LiHe₃⁸⁺ as a rhombus: a lower bound from the local energy of a combination of Slater functions

An electron moves around these fixed nuclei, with positions (x, y, z) in bohr:
  1: charge 3 at (0.65, 0, 0)
  2: charge 2 at (−1.43, 0, 0)
  3: charge 2 at (−0.39, 0.6, 0)
  4: charge 2 at (−0.39, −0.6, 0)
E is the ground-state energy. In atomic units, without the constant repulsion between the nuclei, H = −∇²/2 + V, where V is the sum over the nuclei of −(charge)/(distance from the nucleus). Write Δ for ∇².
A variational calculation with many Gaussians gives E ≈ −9.25 (computed). The task is to prove a lower bound without a basis set.

Terms that are alike share a coefficient, and are written as sums:
  Σ is over all the nuclei
  Σ_A is over nucleus 1
  Σ_B is over nucleus 2
  Σ_C is over nuclei 3 and 4
  Σ_K is over the pairs (1, 3) and (1, 4), 1.2 apart
  Σ_L is over the pairs (2, 3) and (2, 4), 1.2 apart
  Σ_M is over the pair (3, 4), 1.2 apart
  Σ_T is over the triple (1, 3, 4)
Inside a sum, a, b and d are the electron's distances from the first, second and third nucleus. So |∇a| = 1 and Δa = 2/a, and c = ∇a·∇b is the cosine of the angle between the directions to the two nuclei. Also r² = x² + y² + z².

For a positive function P, which may have cusps but no kink across a surface, the local energy of φ = P is
  W = Hφ/φ = V − ΔP/(2P).
For any state ψ, integration by parts gives ⟨ψ|H − W|ψ⟩ = ∫|∇ψ − ψ∇φ/φ|²/2 ≥ 0, so E ≥ inf W (Barta's inequality). If P is a linear combination of fixed functions, W ≥ a given bound is one linear constraint on the coefficients for each point, so the best bound comes from linear programs, and needs no integrals. Only a few constraints are active. Adding a multiple of f to P changes W at the rate ((V − W)f − Δf/2)/P. The sum of these rates, weighted by the active constraints' Lagrange multipliers, is the rate at which the best bound starts to change, so it gives the coefficient's sign. The exception is an f that outgrows P far away, as a negative coefficient would then make P negative. Limits are for ε → 0⁺. Where W diverges, the constraint is that its leading coefficient is not negative, and the rates are those of that coefficient. The rates use the printed coefficients. Multipliers and optimized values are only computed. The multipliers add up to 1, apart from those where W diverges, and negligible ones are left out. “Proved” means that P > 0 and W ≥ the bound were verified for all configurations by interval arithmetic on boxes, with 1/r as a coordinate far away, and with each pole bounded through its coefficient. Proved bounds are rounded down, and the gaps and their percentages come from the bounds and E as printed.

Far away, W tends to −k²/2 if P falls off as exp(−kr), so the bound can only approach E if k ≤ √(−2E) ≈ 4.30. Start with equal orbitals on all the nuclei, P = Σ(exp(−3.7a)). At a nucleus, W has a pole with coefficient 3.7/P minus the charge. For one nucleus of each kind:
  nucleus 1: P ≈ 1.024, coefficient 0.613
  nucleus 2: P ≈ 1.024, coefficient 1.613
  nucleus 3: P ≈ 1.035, coefficient 1.575
No pole is negative, and E ≥ −13.2 is proved, which leaves a gap of 4.0 to the computed E. W is lowest at (0, 0, 0), 0.65 from nucleus 1, which is constraint (1).

Each new term comes from a scan of simple ones, with exponents and constants sized from the variational calculation. Every candidate in turn is added, with all the coefficients roughly optimized, and is set aside if that fails or makes them very large. One of the rest is picked by how close its bound comes to the computed E, with a penalty for a long formula. The other candidates shown are sampled afterwards, favouring those that gain, but leaving out any that beat it or nearly tie. Pairs of the candidates shown are tried too, though some may be skipped. A pair is kept only if it looks clearly better than those tried that include the term picked and have no tiny coefficient. The search also tries dropping a term that it added earlier. These tries are reported only when they are adopted.

Round 1. About 120 candidates are tried for a term βf, including these:
  f = Σ_K((a − b)² exp(−1.85a − 1.85b)), Δf = Σ_K((4(a − b)/a − 3.7(a − b)²/a − 4(a − b)/b − 3.7(a − b)²/b + 4(1 − c) + 6.845(1 + c)(a − b)²) exp(−1.85a − 1.85b)).
  f = Σ_K(exp(−3.7a − 1.85b)), Δf = Σ_K((−7.4/a − 3.7/b + 3.4225(5 + 4c)) exp(−3.7a − 1.85b)).
  f = Σ_T((a + b + d) exp(−1.3a − 1.3b − 1.3d)).
  f = Σ_K(ab exp(−3a − 3b)), Δf = Σ_K((2a/b + 2b/a − 6a(2 + c) − 6b(2 + c) + 2c + 18ab(1 + c)) exp(−3a − 3b)).
  f = Σ_C(a³ exp(−3.7a)), Δf = Σ_C((12a − 29.6a² + 13.69a³) exp(−3.7a)). It outgrows P far away, so β ≥ 0.
  f = Σ_M((a − b)² exp(−1.85a − 1.85b)), Δf = Σ_M((4(a − b)/a − 3.7(a − b)²/a − 4(a − b)/b − 3.7(a − b)²/b + 4(1 − c) + 6.845(1 + c)(a − b)²) exp(−1.85a − 1.85b)).
  f = Σ_K((a − b) exp(−3.7a)), Δf = Σ_K((2/a − 7.4(a − b)/a − 2/b + 7.4(c − 1) + 13.69(a − b)) exp(−3.7a)).
With all the coefficients optimized again:
  f | rate at (1) | best β | bound
  Σ_K((a − b)² exp(−1.85a − 1.85b)) | −2.1 | −0.32 | −12.5
  Σ_K(exp(−3.7a − 1.85b)) | 1.0 | 1.4 | −12.6
  Σ_T((a + b + d) exp(−1.3a − 1.3b − 1.3d)) | 3.0 | 2.3 | −11.1
  Σ_K(ab exp(−3a − 3b)) | 0.46 | 9.5 | −12.2
  Σ_C(a³ exp(−3.7a)) | 0.80 | 2.8 | −11.9
  Σ_M((a − b)² exp(−1.85a − 1.85b)) | −0.84 | −2.8 | −12.0
  Σ_K((a − b) exp(−3.7a)) | 4.2 | 0.17 | −12.6
Keep Σ_T((a + b + d) exp(−1.3a − 1.3b − 1.3d)), so that P = Σ(exp(−3.7a)) + β Σ_T((a + b + d) exp(−1.3a − 1.3b − 1.3d)).
With β = 2.3, E ≥ −11.14 is proved, which leaves a gap of 1.9.
At the optimum, the active constraints are:
  (1) (−0.87, 0, 0), 0.56 from nucleus 2: multiplier 0.68
  (2) (0.45, 0, 0), 0.20 from nucleus 1: multiplier 0.32

Round 2. About 120 candidates are tried for a term γf, including these:
  f = Σ_K(exp(−3.7b)/(2 + a)), Δf = Σ_K((−7.4/(b(2 + a)) + 13.69/(2 + a) − 2/(a(2 + a)²) + 7.4c/(2 + a)² + 2/(2 + a)³) exp(−3.7b)).
  f = Σ_L((b − a) exp(−3.7b)), Δf = Σ_L((−2/a + 2/b − 7.4(b − a)/b + 7.4(c − 1) + 13.69(b − a)) exp(−3.7b)).
  f = Σ_A(a³ exp(−3.7a)), Δf = Σ_A((12a − 29.6a² + 13.69a³) exp(−3.7a)). It outgrows P far away, so γ ≥ 0.
  f = Σ_B(exp(−3.7a)/(0.5 + a)), Δf = Σ_B((−7.4/(a(0.5 + a)) + 13.69/(0.5 + a) − 2/(a(0.5 + a)²) + 7.4/(0.5 + a)² + 2/(0.5 + a)³) exp(−3.7a)).
With all the coefficients optimized again:
  f | rates at (1), (2) | weighted sum | best γ | bound
  Σ_K(exp(−3.7b)/(2 + a)) | −0.19, −0.22 | −0.20 | −2.1 | −10.64
  Σ_L((b − a) exp(−3.7b)) | 1.9, 0.58 | 1.5 | 0.47 | −10.72
  Σ_A(a³ exp(−3.7a)) | 0.023, −0.44 | −0.13 | no gain (meaning under about 1% of what is left to gain)
  Σ_B(exp(−3.7a)/(0.5 + a)) | −0.80, −0.0076 | −0.55 | −0.22 | −11.03
Keep Σ_K(exp(−3.7b)/(2 + a)), so that P = Σ(exp(−3.7a)) + β Σ_T((a + b + d) exp(−1.3a − 1.3b − 1.3d)) + γ Σ_K(exp(−3.7b)/(2 + a)).
With γ = −2.1 and β = 2.3, E ≥ −10.66 is proved, which leaves a gap of 1.4.
At the optimum, the active constraints are:
  (1) (−0.87, 0, 0), 0.56 from nucleus 2: multiplier 0.56
  (2) (0.42, 0, 0), 0.23 from nucleus 1: multiplier 0.33
  (3) (−0.22, 0.47, 0), 0.21 from nucleus 3: multiplier 0.11

Round 3. So far k = 3.7. Try other values in P = Σ(exp(−ka)) + β Σ_T((a + b + d) exp(−ka/3 − kb/3 − kd/3)) + γ Σ_K(exp(−kb)/(2 + a)), with k/3 rounded up to two digits, optimizing the coefficients for each:
  k = 3: −15.09
  k = 3.4: −10.81
  k = 3.7: −10.64
  k = 4: −10.85
  k = 4.3: −11.32
So k stays at 3.7.

Round 4. About 120 candidates are tried for a term δf, including these:
  f = Σ_B(a² exp(−10a)), Δf = Σ_B((6 − 60a + 100a²) exp(−10a)).
  f = Σ_A(a exp(−6a)), Δf = Σ_A((2/a − 24 + 36a) exp(−6a)).
  f = Σ_B(exp(−3.7a)/(2 + a)), Δf = Σ_B((−7.4/(a(2 + a)) + 13.69/(2 + a) − 2/(a(2 + a)²) + 7.4/(2 + a)² + 2/(2 + a)³) exp(−3.7a)).
  f = Σ_K((a − b)² exp(−1.85a − 1.85b)).
  f = Σ_K(exp(−5a − 5b)), Δf = Σ_K((−10/a − 10/b + 50 + 50c) exp(−5a − 5b)).
With all the coefficients optimized again:
  f | rates at (1), (2), (3) | weighted sum | best δ | bound
  Σ_B(a² exp(−10a)) | −0.023, −0.0000019, −0.00030 | −0.013 | −13 | −10.58
  Σ_A(a exp(−6a)) | −0.0057, 0.64, −0.071 | 0.20 | 0.15 | −10.61
  Σ_B(exp(−3.7a)/(2 + a)) | −0.20, −0.0051, −0.057 | −0.12 | −1.5 | −10.57
  Σ_K((a − b)² exp(−1.85a − 1.85b)) | −0.088, 0.77, 1.1 | 0.33 | 1.4 | −10.44
  Σ_K(exp(−5a − 5b)) | −0.0022, 0.083, 0.12 | 0.039 | 14 | −10.48
Some of their pairs, including the one that looked best, as δf + ηg:
  f | g | best δ, η | bound
  Σ_B(a² exp(−10a)) | Σ_B(exp(−3.7a)/(2 + a)) | −3.4, −1.5 | −10.57
  Σ_K((a − b)² exp(−1.85a − 1.85b)) | Σ_K(exp(−5a − 5b)) | 1.9, 24 | −10.36
  Σ_B(exp(−3.7a)/(2 + a)) | Σ_K((a − b)² exp(−1.85a − 1.85b)) | −1.4, 1.2 | −10.42
  Σ_B(exp(−3.7a)/(2 + a)) | Σ_K(exp(−5a − 5b)) | −1.5, 15 | −10.19
Keep Σ_B(exp(−3.7a)/(2 + a)) and Σ_K(exp(−5a − 5b)), so that P = Σ(exp(−3.7a)) + β Σ_T((a + b + d) exp(−1.3a − 1.3b − 1.3d)) + γ Σ_K(exp(−3.7b)/(2 + a)) + δ Σ_B(exp(−3.7a)/(2 + a)) + η Σ_K(exp(−5a − 5b)).
With η = 15, δ = −1.48, γ = −2.45 and β = 1.9, E ≥ −10.21 is proved, which leaves a gap of 0.96.
At the optimum, the active constraints are:
  (1) (−0.936, 0.003, 0.002), 0.49 from nucleus 2: multiplier 0.75
  (2) (−0.403, 0.368, 0), 0.23 from nucleus 3: multiplier 0.25
  (3) (ε − 1.43, 0, 0), on nucleus 2: the coefficient of 1/ε in W, multiplier 0.067

Round 5. About 120 candidates are tried for a term ζf, including these:
  f = x² exp(−6√(1 + r²)), Δf = (2 + 36r²x²/(1 + r²) + 6r²x²/((1 + r²)√(1 + r²)) − 42x²/√(1 + r²)) exp(−6√(1 + r²)).
  f = Σ_C(exp(−3.7a)/(0.5 + a)), Δf = Σ_C((−7.4/(a(0.5 + a)) + 13.69/(0.5 + a) − 2/(a(0.5 + a)²) + 7.4/(0.5 + a)² + 2/(0.5 + a)³) exp(−3.7a)).
  f = Σ_C(exp(−10a)), Δf = Σ_C((100 − 20/a) exp(−10a)).
  f = Σ_L(exp(−3a − 3b)), Δf = Σ_L((−6/a − 6/b + 18 + 18c) exp(−3a − 3b)).
  f = Σ_L(exp(−0.74a − 2.96b)), Δf = Σ_L((−1.48/a − 5.92/b + 0.5476(17 + 8c)) exp(−0.74a − 2.96b)).
  f = Σ_B(exp(−10a)), Δf = Σ_B((100 − 20/a) exp(−10a)).
  f = Σ_L(exp(−2.96a − 0.74b)), Δf = Σ_L((−5.92/a − 1.48/b + 0.5476(17 + 8c)) exp(−2.96a − 0.74b)).
With all the coefficients optimized again:
  f | rates at (1), (2), (3) | weighted sum | best ζ | bound
  x² exp(−6√(1 + r²)) | 0.0050, 0.0012, −0.00039 | 0.0040 | 65 | −10.00
  Σ_C(exp(−3.7a)/(0.5 + a)) | −2.1, 4.3, −0.094 | −0.51 | −0.042 | −10.17
  Σ_C(exp(−10a)) | −0.12, −3.3, −0.000083 | −0.92 | −0.026 | −10.17
  Σ_L(exp(−3a − 3b)) | 1.3, 0.21, 0.18 | 1.0 | 0.18 | −10.07
  Σ_L(exp(−0.74a − 2.96b)) | 0.84, 2.4, −0.25 | 1.2 | 0.14 | −10.08
  Σ_B(exp(−10a)) | −1.1, −0.0024, 27 | 0.98 | 0.033 | −10.17
  Σ_L(exp(−2.96a − 0.74b)) | 4.0, −0.65, 2.7 | 3.0 | 0.066 | −10.08
Keep x² exp(−6√(1 + r²)), so that P = Σ(exp(−3.7a)) + β Σ_T((a + b + d) exp(−1.3a − 1.3b − 1.3d)) + γ Σ_K(exp(−3.7b)/(2 + a)) + δ Σ_B(exp(−3.7a)/(2 + a)) + η Σ_K(exp(−5a − 5b)) + ζx² exp(−6√(1 + r²)).
With ζ = 60, η = 14, δ = −1.4, γ = −2.36 and β = 2.1, E ≥ −10.02 is proved, which leaves a gap of 0.77.

In all, P = Σ(exp(−3.7a)) + 2.1 Σ_T((a + b + d) exp(−1.3a − 1.3b − 1.3d)) − 2.36 Σ_K(exp(−3.7b)/(2 + a)) − 1.4 Σ_B(exp(−3.7a)/(2 + a)) + 14 Σ_K(exp(−5a − 5b)) + 60x² exp(−6√(1 + r²))
gives E ≥ −10.02. The gap is 8.3% of the binding energy, −E.